A particle in a heptomino

· A B
C D E
F G ·

A to G are unit squares. Bound the lowest eigenvalue λ of the continuum −∇² in the lettered region, with ψ = 0 on its walls. Where is the coarse lower bound's slack?

Bounds are rounded outwards (lower ones down, upper ones up). Gaps come from the printed bounds.

Enlarging the region lowers λ, so the enclosing 3×3 box gives λ ≥ π²(1/9 + 1/9) ≥ 2.193. Rounding it into a disc of the same area 7 also lowers it (Faber–Krahn), so λ ≥ 2.4048²π/7 ≥ 2.595. Along a wall-to-wall chord of length ℓ, the kinetic energy is at least π²/ℓ² per unit probability. Summed over the axis-parallel chords through a point, 1/ℓ² is 1/9 + 1/9 = 2/9 in D; 1/9 + 1/4 = 13/36 in A, C, E and G; 1/4 + 1/4 = 1/2 in B and F. So λ ≥ 2π²/9 ≥ 2.193.

The inscribed 2×2 rectangle ABDE gives λ ≤ π²/2 ≤ 4.935. A better trial state mixes the normalized ground states of four rectangles, each extended by zero: u₁ on ABDE (2×2, level 4.935), u₂ on CDFG (2×2, level 4.935), u₃ on ADG (1×3, level 10.97) and u₄ on CDE (3×1, level 10.97). Where they overlap, (∫uᵢuⱼ, ∫∇uᵢ·∇uⱼ) is (0.101, −0.500) for u₁u₂; (0.486, 1.74) for u₁u₃, u₁u₄, u₂u₃ and u₂u₄; (0.512, 1.13) for u₃u₄. These are rounded to the safe side, and ψ = 10u₁ + 10u₂ + u₃ + u₄ has ∫ψ² ≥ 262.104 and ∫|∇ψ|² ≤ 1050.4, so λ ≤ 4.008.

Hersch's method gives each shared edge its own number p, and adds p∫ψ² over that edge to the energy on one side and −p∫ψ² on the other, which changes nothing in total. Each square then separates into intervals with these Robin coefficients at their ends (∞ at walls), and λ is at least the lowest square's level. The table gives each interval's two coefficients and its ground state, with rounded constants and coordinates measured within the square, and adds up the exact levels, each rounded down.

square | x ends: ground state | y ends: ground state | level ≥
A | (∞, 0.4): sin(1.79x) | (−1, ∞): (1−y) | 3.20
B | (−0.4, ∞): sin(1.26(1−x)) | (−0.4, ∞): sin(1.26(1−y)) | 1.59 + 1.59 = 3.18
C | (∞, −1): x | (0.4, ∞): sin(1.79(1−y)) | 3.20
D | (1, 1): cos(1.31x − 0.65) | (1, 1): cos(1.31y − 0.65) | 1.70 + 1.70 = 3.40
E | (−1, ∞): (1−x) | (∞, 0.4): sin(1.79y) | 3.20
F | (∞, −0.4): sin(1.26x) | (∞, −0.4): sin(1.26y) | 1.59 + 1.59 = 3.18
G | (0.4, ∞): sin(1.79(1−x)) | (∞, −1): y | 3.20

Hence λ ≥ 3.18, set by B and F. Subdividing tightens this. Each row below uses the optimal p on its grid for the lower bound, and Rayleigh–Ritz with piecewise biquadratic functions for the upper one. Graded parts grow as 1:3:5:… from both ends.

parts per side | numbers p | functions | lower | upper | gap/upper | time
1 | 8 | 17 | 3.29 | 3.78 | 13% | 7 ms
2 equal | 44 | 89 | 3.49 | 3.74 | 6.7% | 10 ms
4 equal | 200 | 401 | 3.60 | 3.72 | 3.2% | 20 ms
8 equal | 848 | 1697 | 3.663 | 3.712 | 1.3% | 70 ms
8 graded | 848 | 1697 | 3.680 | 3.709 | 0.78% | 70 ms
16 graded | 3488 | 6977 | 3.6995 | 3.7074 | 0.21% | 0.3 s

The certificate's 3.18 closes 53% of the gap between Faber–Krahn's 2.595 and the upper bound 3.7074.

With undivided squares, the best p makes all 7 levels equal, and their Lagrange multipliers act as probabilities. On the best trial state the 7 inequalities have a total slack of 3.7074 − 3.29 ≈ 0.42. The shares, uncertified, are:

square | multiplier | trial probability | slack
D | 42.3% | 41.2% | 75.6%
A, C, E, G (each) | 10.5% | 10.9% | 6.0%
B, F (each) | 7.8% | 7.6% | 0.1%
sum as rounded | 99.9% | 100.0% | 99.8%